Lowest energy at 1 flux quantum per cell in a rectangular lattice with plane group p2mg

A spinless charge in the infinite plane has H = (−i∇ − A)² + V, with

V = 0.1 C₁ + 0.1 C₂
C₁ = cos y
C₂ = sin x sin y

The coordinates are the phases bᵢ·r of the cell's reciprocal basis, so ∇² = ∂x² + 0.5∂y², with energies in units of ħ²b₁²/2m. Reciprocal vectors G = (h, j) have integer entries, and |G|² = h² + 0.5j². Lengths are in units of 1/b₁. The field B = curl A is uniform, and B times the cell's area is 2π × 1. Bound the bottom E₀ of the spectrum.

Bounds are rounded outwards (lower ones down, upper ones up) unless marked ≈, and the factors exp(−X/2) and √(1 − exp(−X)) below are rounded up. Percentages come from the printed numbers.

The cell's area is 4π²/√0.5, so B ≈ 0.1125395, and without V the Landau levels are (2n + 1)B. Term by term V ≥ −(0.1×1 + 0.1×1) = −0.2, and subdividing the cell proves V ≥ v = −0.142. Hence E₀ ≥ B + v ≥ −0.0295. By the diamagnetic inequality, E₀ is also at least its value with no field, which plane waves put above −0.0115. To mix the two, let K = (−i∇ − A)² ≥ B and write H = 0.8K + (0.2K + V). The bracket is at least the bottom of −0.2∇² + V, which plane waves put above −0.0440. So E₀ ≥ 0.8B − 0.0440 ≥ 0.0460, better than either.

Let P project on the lowest Landau level. It turns a wave exp(iG·r) into exp(−X/2) times a unitary, with X = |G|²/2B. These are the waves of V and V²:

wave | G² | sum of coefficients' sizes ≤ | X | exp(−X/2) ≤
C₁ | 0.5 | 1 | 2.22 | 0.330
C₂ | 1.5 | 1 | 6.66 | 0.036
C₃ = cos 2y | 2 | 1 | 8.89 | 0.012
C₄ = sin x sin 2y | 3 | 1 | 13.3 | 0.002
C₅ = cos 2x | 4 | 1 | 17.8 | 0.001
C₆ = cos 2x cos 2y | 6 | 1 | 26.7 | 0.001

So ‖PVP‖ ≤ 0.1×0.33 + 0.1×0.036 = 0.0366. Each wave leaks out of the level with amplitude √(1 − exp(−X)), so the squared coupling to higher levels is at most (0.1×0.945 + 0.1×1)² ≤ 0.03784. It's also at most ‖PV²P‖, and
V² = 0.0075 + 0.0025 C₃ + 0.01 C₄ − 0.0025 C₅ + 0.0025 C₆
makes that at most 0.0075 + 0.0025×0.012 + 0.01×0.002 + 0.0025×0.001 + 0.0025×0.001 ≤ 0.00756. The two blocks of H are at least B − 0.0366 ≥ 0.07593 and 3B + v ≥ 0.19561. The 2×2 matrix with that diagonal and squared coupling 0.00756 gives E₀ ≥ 0.0302, which is no improvement. From above, the level's Gaussian state damps each wave by exp(−X). Centred at (0, 1)π, where C₁ ≈ −1.00 and C₂ ≈ 0, it gives E₀ ≤ 0.1017.

The unitaries for (1, 0) and (0, 1) commute up to exp(±2πi × 1), so they reduce to plain phases exp(iθ₁) and exp(iθ₂). Now let P keep N levels. At each θ, Ritz's method gives an upper bound. Any E < (2N + 1)B + v is a lower one if no eigenvalue falls below it on subtracting [PV²P − (PVP)²]/[(2N + 1)B + v − E] (Schur). The best state's energy is stationary in θ, so a grid of half-spacing δ misses it by at most ½Σ|V(G)|(|h| + |j|)²δ² ≈ 0.250δ², an allowance that the lower bounds include.

N | (2N + 1)B + v | E₀ ≥ | E₀ ≤ | width/(B − E₀) | allowance for θ | time
1 | 0.20 | 0.0376 | 0.0795 | 101% | 0.00085 | 0.4 s
2 | 0.42 | 0.0614 | 0.0795 | 44% | 9.4×10⁻⁵ | 1.2 s
4 | 0.87 | 0.0694 | 0.0734 | 9.7% | 9.4×10⁻⁵ | 1.1 s
8 | 1.77 | 0.07098 | 0.07155 | 1.4% | 9.4×10⁻⁵ | 1.2 s
32 | 7.17 | 0.071094 | 0.071189 | 0.23% | 9.4×10⁻⁵ | 2.8 s

So 0.071094 ≤ E₀ ≤ 0.071189, and the lattice lowers the energy by between 0.041350 and 0.041446. The lowest level's upper bound alone finds 80% of the proved 0.041350. At other fields:

flux quanta | B | E₀ | B − E₀
0 | 0 | [−0.0115, −0.0114] | [0.0114, 0.0115]
1 | 0.1125395 | [0.071094, 0.071189] | [0.041350, 0.041446]
2 | 0.22508 | [0.1614, 0.1615] | [0.0635, 0.0637]